Density-matrix bounds for the H₆²⁺ octahedron as it expands, (4e, 6o)

The 6 protons form an octahedron, whose edges all have the length r = 0.8, 1, 1.3, 1.6, 2, 2.5 and 3 Å. At each point H is the Coulomb Hamiltonian of 4 electrons in all 6 orbitals of STO-6G, taken as natural orbitals of the lowest ¹B₁g. This finite model is defined by its integrals in double precision, and its lower bounds say nothing about the continuum.

Orbitals at 1 Å (D2h labels; main atomic weights):
1 (ag): σ
2 (b₂u): nonbonding; H2/H4 1s 100%
3 (b₃u): nonbonding; H1/H3 1s 100%
4 (ag): σ*
5 (b₁u): nonbonding; H5/H6 1s 100%
6 (ag): σ*; H5/H6 1s 66%, H1/H2/H3/H4 1s 34%

E(r) is H's lowest singlet eigenvalue, in millihartree (mEh) from −1.300 hartree. The correlation energy will mean its depth below Φ, the closed-shell determinant of these orbitals with most weight in that state (or the lowest, where none has any). How do the lower bounds hold up along this path, and what do they prove about its shape?

Energy bounds are rounded outwards (lower ones down, upper ones up). The gaps and percentages that follow come from the printed numbers.

⟨H⟩ is linear in the one- and two-electron density matrices (the moments), so its minimum under conditions that every state obeys is a lower bound, here certified in interval arithmetic. The minimizing moments are called the optimum. With annihilators a, occupations n = a†a and their total N, ⟨B†B⟩ ≥ 0 for any linear combination B of monomials aa (D), a†a† (Q) or a†a (G). For aaa (T1) or a†aa (T2), the three-electron terms cancel in ⟨B†B + BB†⟩ ≥ 0. The moments are spin-invariant, and obey the sum rules ⟨X(N − 4)⟩ = ⟨XS_z⟩ = 0 for X = 1 or a†a.

Full CI gives the trial state Ψ (¹B₁g), which is numerically exact, so the gaps below are the lower bounds' own slack.
r | natural occupations | weight of Φ | correlation energy | E ≤
0.8 Å | 1.97 1.00 1.00 0.02 0.01 0.00 | < 0.01 | 176 | 405.945
1 Å | 1.96 1.00 1.00 0.03 0.01 0.00 | < 0.01 | 208 | −208.245
1.3 Å | 1.92 1.00 1.00 0.06 0.02 0.00 | < 0.01 | 255 | −527.246
1.6 Å | 1.88 1.00 1.00 0.10 0.02 0.00 | < 0.01 | 303 | −586.989
2 Å | 1.77 1.00 1.00 0.19 0.04 0.00 | < 0.01 | 372 | −551.65
2.5 Å | 1.57 1.00 1.00 0.38 0.04 0.01 | < 0.01 | 463 | −494.36
3 Å | 1.31 1.00 1.00 0.67 0.02 0.00 | < 0.01 | 490 | −474.486
At every point, Φ is a poor reference. It may lie well above the Hartree–Fock determinant, which would make the relative gaps there look smaller.

Lower bounds, with each gap as a share of the correlation energy:
r | DQ | DQG | DQG+T1 | DQG+T1+T2
0.8 Å | 333.3 (41%) | 392.93 (7.4%) | 393.40 (7.1%) | 405.447 (0.28%)
1 Å | −294.6 (42%) | −223.62 (7.4%) | −223.18 (7.2%) | −209.012 (0.37%)
1.3 Å | −644.5 (46%) | −546.03 (7.4%) | −545.58 (7.2%) | −528.483 (0.49%)
1.6 Å | −749.0 (53%) | −608.9 (7.2%) | −608.5 (7.1%) | −588.728 (0.57%)
2 Å | −761 (56%) | −576.1 (6.6%) | −575.9 (6.5%) | −553.96 (0.62%)
2.5 Å | −713 (47%) | −516.5 (4.8%) | −516.2 (4.7%) | −496.68 (0.50%)
3 Å | −677 (41%) | −488.28 (2.8%) | −488.16 (2.8%) | −475.881 (0.28%)
mean seconds | 0.03 | 0.05 | 0.07 | 0.2

Next is the DQG optimum, uncertified. An eigenvalue is the least value of a condition's mean square over B with coefficients of norm 1 (– if above −10⁻⁵). At every point another singlet is so close that the optimum may resemble a mixture of states.
r | DQG gap | largest difference from Ψ's occupations | T1 eigenvalue | T2 eigenvalue | gap closed by T1
0.8 Å | 13.015 | 0.66 | −0.0014 | −0.0055 | 3.6%
1 Å | 15.375 | 0.66 | −0.0015 | −0.0075 | 2.9%
1.3 Å | 18.784 | 0.66 | −0.0024 | −0.013 | 2.4%
1.6 Å | 21.911 | 0.65 | −0.0037 | −0.023 | 1.8%
2 Å | 24.45 | 0.64 | −0.0064 | −0.031 | 0.8%
2.5 Å | 22.14 | 0.63 | −0.014 | −0.047 | 1.4%
3 Å | 13.794 | 0.66 | −0.026 | −0.061 | 0.9%

At 0.8 Å, Ψ has the leading weights |211000⟩ 0.977, |111100⟩ 0.018, |011020⟩ 0.0040 (digits are occupations of that point's natural orbitals, in order). The DQG optimum violates T2, for example on orbitals 1 [σ], 5 [nonbonding] and 6 [σ*]. Take B₁ = a†₆↓a₆↑a₅↑ and B₂ = a†₁↓a₅↑a₁↑ (braces are anticommutators).
rounded mean of | Ψ | DQG
{B₁†, B₁} = n₅↑n₆↑(1−n₆↓) + (1−n₅↑)(1−n₆↑)n₆↓ = n₆↓ + n₅↑n₆↑ − n₅↑n₆↓ − n₆↑n₆↓ | 0.0000 | 0.0002
{B₂†, B₂} = n₁↑(1−n₁↓)n₅↑ + (1−n₁↑)n₁↓(1−n₅↑) | 0.0092 | 0.0000
{B₁†, B₂} = −[n₅↑ + (1−n₅↑)]a†₁↓a†₆↑a₆↓a₁↑ = −a†₁↓a†₆↑a₆↓a₁↑ | 0.0000 | −0.0016
In the last column B₂ has a mean square of about zero, which by Cauchy–Schwarz leaves no room for such a cross term. For B = B₁ + B₂, ⟨B†B + BB†⟩ = 0.0002 + 0.0000 − 2×0.0016 = −0.0030, against 0.0092 in Ψ. Alone, this 2×2 block gives E ≥ 393.25, closing 2.5% of the gap.

At 1 Å, Ψ has the leading weights |211000⟩ 0.964, |111100⟩ 0.029, |011020⟩ 0.0054. The DQG optimum violates T2, for example on orbitals 4 [σ*], 5 [nonbonding] and 6 [σ*]. For B = a†₆↓a₅↑a₄↓, {B†, B} = n₄↓n₅↑(1−n₆↓) + (1−n₄↓)(1−n₅↑)n₆↓ = n₆↓ + n₄↓n₅↑ − n₄↓n₆↓ − n₅↑n₆↓ has the mean 0.0003 in Ψ, but −0.0018 in that optimum. Alone, this inequality gains next to nothing.

At 2 Å, where the DQG gap is largest in mEh, Ψ has the leading weights |211000⟩ 0.823, |111100⟩ 0.125, |011200⟩ 0.032. The DQG optimum violates T2, for example on orbitals 1 [σ], 5 [nonbonding] and 6 [σ*]. Take B₁ = a†₁↓a₅↑a₁↑ and B₂ = a†₆↓a₆↑a₅↑.
rounded mean of | Ψ | DQG
{B₁†, B₁} = n₁↑(1−n₁↓)n₅↑ + (1−n₁↑)n₁↓(1−n₅↑) = n₁↓ − n₁↑n₁↓ + n₁↑n₅↑ − n₁↓n₅↑ | 0.062 | 0.015
{B₂†, B₂} = n₅↑n₆↑(1−n₆↓) + (1−n₅↑)(1−n₆↑)n₆↓ | 0.000 | −0.002
{B₁†, B₂} = −[n₅↑ + (1−n₅↑)]a†₁↑a†₆↓a₆↑a₁↓ = −a†₁↑a†₆↓a₆↑a₁↓ | 0.000 | −0.011
The last column's −0.002 for B₂ is already impossible, and the cross term makes it worse. For B = B₁ + B₂, ⟨B†B + BB†⟩ = 0.015 − 0.002 − 2×0.011 = −0.009, against 0.062 in Ψ. Alone, this 2×2 block gains next to nothing.

One point's lower bound and another's upper bound enclose E(3 Å) − E(1.6 Å), which the trial energies put at 112.503.
conditions | at least | at most | width over that
DQG | −488.28 − (−586.989) = 98.709 | −474.486 − (−608.9) = 134.414 | 32%
DQG+T1 | −488.16 − (−586.989) = 98.829 | −474.486 − (−608.5) = 134.014 | 31%
DQG+T1+T2 | −475.881 − (−586.989) = 111.108 | −474.486 − (−588.728) = 114.242 | 2.8%
DQG proves that 1.6 Å is the lowest of these points in this orbital space, whereas DQ cannot rule out 1.3 Å, 2 Å, 2.5 Å or 3 Å.